Anharmonic zero-point energy of TeCl₂

In dimensionless normal coordinates q ∈ ℝ³, without rotational and Coriolis terms, model TeCl₂ by H = Σωᵢ(pᵢ² + qᵢ²)/2 + V₃ + V₄ + 0.003Σqᵢ⁶, with pᵢ = −i∂ᵢ. In cm⁻¹, ω₁ = 371 (Te–Cl stretch), ω₂ = 353 (Te–Cl stretch) and ω₃ = 123 (bend), and

V₃ = −10q₁³ − 2.9q₁²q₃ − 33q₁q₂² + 3.9q₁q₃² − 2.2q₃³,
V₄ = 0.37q₁⁴ + 2.6q₁²q₂² − 0.67q₁²q₃² + 0.49q₂⁴ − 0.99q₂²q₃² + 0.17q₃⁴.

These are the leading terms, rounded, of a fit to B3LYP/def2-TZVPP gradients, and the sextic wall is added by hand. Bound the lowest eigenvalue E. All claims are about this model, not about experiment.

Bounds, including any figure marked "at least", are rounded outwards (lower ones down, upper ones up), and the threshold for t is rounded up. Widths and percentages come from the printed numbers.

The wall is needed. Without it, the potential along q = t(1, 0, 1) is 247t² − 11.2t³ − 0.13t⁴, negative beyond t = 18.3, so a wave packet moved out there has arbitrarily low energy.

The harmonic ground state has energy 423.5, plus ¾(0.37 + 0.49 + 0.17) + ¼(2.6 − 0.67 − 0.99) = 1.0075 from V₄ and 0.016875 from the wall. So E ≤ 424.524375. At second order, V₃'s mean slopes lower this by 29.55²/742 + 4.75²/246 = 1.269, and its three-quantum states by 0.339 (0.253 from q₁q₂²). The result, 422.916, is no bound.

For polynomials Wᵢ(q), ‖(∂ᵢ + Wᵢ)ψ‖² ≥ 0 says that pᵢ² ≥ ∂ᵢWᵢ − Wᵢ². So E ≥ L if the potential plus Σωᵢ(∂ᵢWᵢ − Wᵢ²)/2 − L is a sum of squares. A semidefinite program finds W and Gram matrices of sizes 13 and 7, which are then made exact and checked. The slack is the distance from L to the best upper bound, 422.933, relative to the 1.59 by which the harmonic state lies above that.

terms in Wᵢ | coefficients | L | slack | time
linear | 7 | 332.9 | 5660% | 100 ms
linear, and qᵢ², qᵢ³ | 12 | 396.8 | 1640% | 90 ms
any quadratic (without qᵢ³) | 17 | 419.4 | 222% | 90 ms
cubic in qᵢ and one other mode | 30 | 422.77 | 10% | 100 ms
any cubic | 33 | 422.77 | 10% | 100 ms

Ritz's method gives E ≤ 423.264 with up to 2 quanta (10 states) and 422.933 with up to 4 quanta (35 states). Up to 14 quanta change none of these digits.

The last certificate's largest terms are

W₁ ≈ 0.9994q₁ − 0.0543 − 0.0295q₂² − 0.0269q₁² + 0.0063q₃²
W₂ ≈ 0.9999q₂ − 0.0619q₁q₂ + 0.0018q₂q₃ + 0.0013q₁²q₂ − 0.0012q₂q₃²
W₃ ≈ 0.9999q₃ − 0.0233 − 0.0178q₃² + 0.0127q₁q₃ − 0.008q₁²

To first order, −33q₁q₂² calls for 2·(−33)/1077 = −0.061 as the coefficient of q₁q₂ in W₂; the optimum has −0.062. The dual program is a relaxation: it minimizes the energy over moments of q that obey just these inequalities. The next table gives the fall in L when one Wᵢ alone is kept linear, and uncertified moments for linear W / cubic W / the best Ritz state.

mode | loss | ⟨q⟩ | ⟨q²⟩ | ⟨q⁴⟩
1 (371) | 23 | 0.031 / 0.080 / 0.079 | 0.618 / 0.509 / 0.508 | 27.08 / 0.66 / 0.78
2 (353) | 8.3 | 0 | 0.671 / 0.503 / 0.502 | 33.89 / 0.62 / 0.76
3 (123) | 2.8 | 0.029 / 0.039 / 0.039 | 0.625 / 0.503 / 0.503 | 34.11 / 0.76 / 0.76

Of the first row's slack, the second row (one-mode terms) removes 71%, and the fourth (those and pairs of modes) 99.82%. For this model of TeCl₂, 422.77 ≤ E ≤ 422.933, a width of 0.039% of E. The harmonic value 423.5 is too high by at least 0.56, and the second-order one is not excluded. With the wall raised from 0.003, the same methods give [422.878, 422.967] (width 0.089) at 0.009 and [422.990, 423.089] (width 0.099) at 0.03.

Gaps and ratios use the printed bounds unless stated. Intermediate decimals and uncertified values are each rounded from full precision, but the second-order result uses the printed terms. The final lower bound is the row 'any cubic', and needs its whole certificate, not just the terms printed.